Matching powers in a factorization for a well with exponential walls

(a) A particle on the line has H = −d²/dx² + V with V = e^(−2x) − (3/2)e^x + (9/4)e^(2x) (ħ²/2m = 1). E₀ is its lowest energy. Choose the factorization so as to cancel as much of V as possible. Does it give E₀ exactly?
(b) As in (a), with V = e^(−2x) + e^(−x) − 3e^x + (9/4)e^(2x).
(c) As in (a), with V = e^(−2x) + 2e^(−x) − (9/2)e^x + (9/4)e^(2x).

Bounds are rounded outwards (lower ones down, upper ones up). Gaps and percentages come from the rounded numbers as printed.

(a) Put y = e^(−x) > 0, so that y′ = −y and V = y² − 3/(2y) + 9/(4y²).

For real W(x), integrating ‖ψ′ + Wψ‖² by parts gives H = A†A + U, with A = d/dx + W and U = V + W′ − W². As A†A ≥ 0, E₀ ≥ inf U, and a number lies under U if the difference can be written with no negative term. Take W = ay + b + k/y, and cancel the coefficients in U of
  y²: 1 − a² = 0, take a = −1
  y: −2ab − a = 2b + 1 = 0, so b = −1/2
  1/y²: 9/4 − k² = 0, take k = 3/2

With W = −y − 1/2 + 3/(2y),
  W′ = y + 3/(2y) and W² = y² + y − 11/4 − 3/(2y) + 9/(4y²)
  U = 11/4 + 3/(2y)
  y(U − 11/4) = 3/2 ≥ 0
so E₀ ≥ 11/4 = 2.75, though not with equality, as U isn't constant.

It pays to cancel less. For W = 4/(3y) − y,
  W′ = y + 4/(3y) and W² = y² − 8/3 + 16/(9y²)
  U = y + 8/3 − 1/(6y) + 17/(36y²)
  y²(U − 63/16) = y³ − 61y²/48 − y/6 + 17/36 = y(y − 1)² + (35/48)(y − 4/5)² + 1/180 ≥ 0
so E₀ ≥ 63/16 > 3.93.

Upper bound. The mean energy of any trial state is at least E₀. Take ψ = φ = y³ e^(−5y/2), so that ψ′/φ = 5y/2 − 3. Averaging over the normalized φ², ⟨yⁿ⁺¹⟩/⟨yⁿ⟩ = (n + 6)/5, so ⟨1/y²⟩ = 5/4, ⟨1/y⟩ = 1, ⟨y⟩ = 6/5 and ⟨y²⟩ = 42/25. Then
  kinetic = ⟨25y²/4 − 15y + 9⟩ = 21/2 − 18 + 9 = 3/2
  potential = ⟨y² − 3/(2y) + 9/(4y²)⟩ = 42/25 − 3/2 + 45/16 = 1197/400
and E₀ ≤ 3/2 + 1197/400 = 1797/400 < 4.50.

So 3.93 ≤ E₀ ≤ 4.50, a gap of 22% of the zero-point energy (2.58). Numerically (uncertified) E₀ ≈ 4.284. On the same scale the lower bounds 2.75 and 3.93 miss it by 59% and 14%, and the upper by 8.4%.

(b) Put y = e^(−x) > 0, so that y′ = −y and V = y² + y − 3/y + 9/(4y²).

Take W = ay + b + k/y, and cancel the coefficients in U of
  y²: 1 − a² = 0, take a = −1
  y: −2ab − a + 1 = 2b + 2 = 0, so b = −1
  1/y²: 9/4 − k² = 0, take k = 3/2

With W = −y − 1 + 3/(2y),
  W′ = y + 3/(2y) and W² = y² + 2y − 2 − 3/y + 9/(4y²)
  U = 2 + 3/(2y)
  y(U − 2) = 3/2 ≥ 0
so E₀ ≥ 2, though not with equality, as U isn't constant.

It pays to cancel less. For W = 1/y − y,
  W′ = y + 1/y and W² = y² − 2 + 1/y²
  U = 2y + 2 − 2/y + 5/(4y²)
  y²(U − 3) = 2y³ − y² − 2y + 5/4 = 2y(y − 3/4)² + 2(y − 25/32)² + 15/512 ≥ 0
so E₀ ≥ 3.

Upper bound. Take ψ = φ = y³ e^(−3y), so that ψ′/φ = 3y − 3. Averaging over the normalized φ², ⟨yⁿ⁺¹⟩/⟨yⁿ⟩ = (n + 6)/6, so ⟨1/y²⟩ = 9/5, ⟨1/y⟩ = 6/5, ⟨y⟩ = 1 and ⟨y²⟩ = 7/6. Then
  kinetic = ⟨9y² − 18y + 9⟩ = 21/2 − 18 + 9 = 3/2
  potential = ⟨y² + y − 3/y + 9/(4y²)⟩ = 7/6 + 1 − 18/5 + 81/20 = 157/60
and E₀ ≤ 3/2 + 157/60 = 247/60 < 4.12.

So 3.00 ≤ E₀ ≤ 4.12, a gap of 42% of the zero-point energy (2.67). Numerically (uncertified) E₀ ≈ 3.824. On the same scale the lower bounds 2.00 and 3.00 miss it by 68% and 31%, and the upper by 11%.

(c) Put y = e^(−x) > 0, so that y′ = −y and V = y² + 2y − 9/(2y) + 9/(4y²).

Take W = ay + b + k/y, and cancel the coefficients in U of
  y²: 1 − a² = 0, take a = −1
  y: −2ab − a + 2 = 2b + 3 = 0, so b = −3/2
  1/y²: 9/4 − k² = 0, take k = 3/2

With W = −y − 3/2 + 3/(2y),
  W′ = y + 3/(2y) and W² = y² + 3y − 3/4 − 9/(2y) + 9/(4y²)
  U = 3/4 + 3/(2y)
  y(U − 3/4) = 3/2 ≥ 0
so E₀ ≥ 3/4 = 0.75, though not with equality, as U isn't constant.

It pays to cancel less. For W = 3/(2y) − 2,
  W′ = 3/(2y) and W² = 4 − 6/y + 9/(4y²)
  U = y² + 2y − 4 + 3/y
  y(U − 15/8) = y³ + 2y² − 47y/8 + 3 = y(y − 1)² + 4(y − 55/64)² + 47/1024 ≥ 0
so E₀ ≥ 15/8 > 1.87.

Upper bound. Take ψ = φ = y⁴ e^(−5y), so that ψ′/φ = 5y − 4. Averaging over the normalized φ², ⟨yⁿ⁺¹⟩/⟨yⁿ⟩ = (n + 8)/10, so ⟨1/y²⟩ = 50/21, ⟨1/y⟩ = 10/7, ⟨y⟩ = 4/5 and ⟨y²⟩ = 18/25. Then
  kinetic = ⟨25y² − 40y + 16⟩ = 18 − 32 + 16 = 2
  potential = ⟨y² + 2y − 9/(2y) + 9/(4y²)⟩ = 18/25 + 8/5 − 45/7 + 75/14 = 437/350
and E₀ ≤ 2 + 437/350 = 1137/350 < 3.25.

So 1.87 ≤ E₀ ≤ 3.25, a gap of 48% of the zero-point energy (2.85). Numerically (uncertified) E₀ ≈ 2.900. On the same scale the lower bounds 0.75 and 1.87 miss it by 75% and 36%, and the upper by 12%.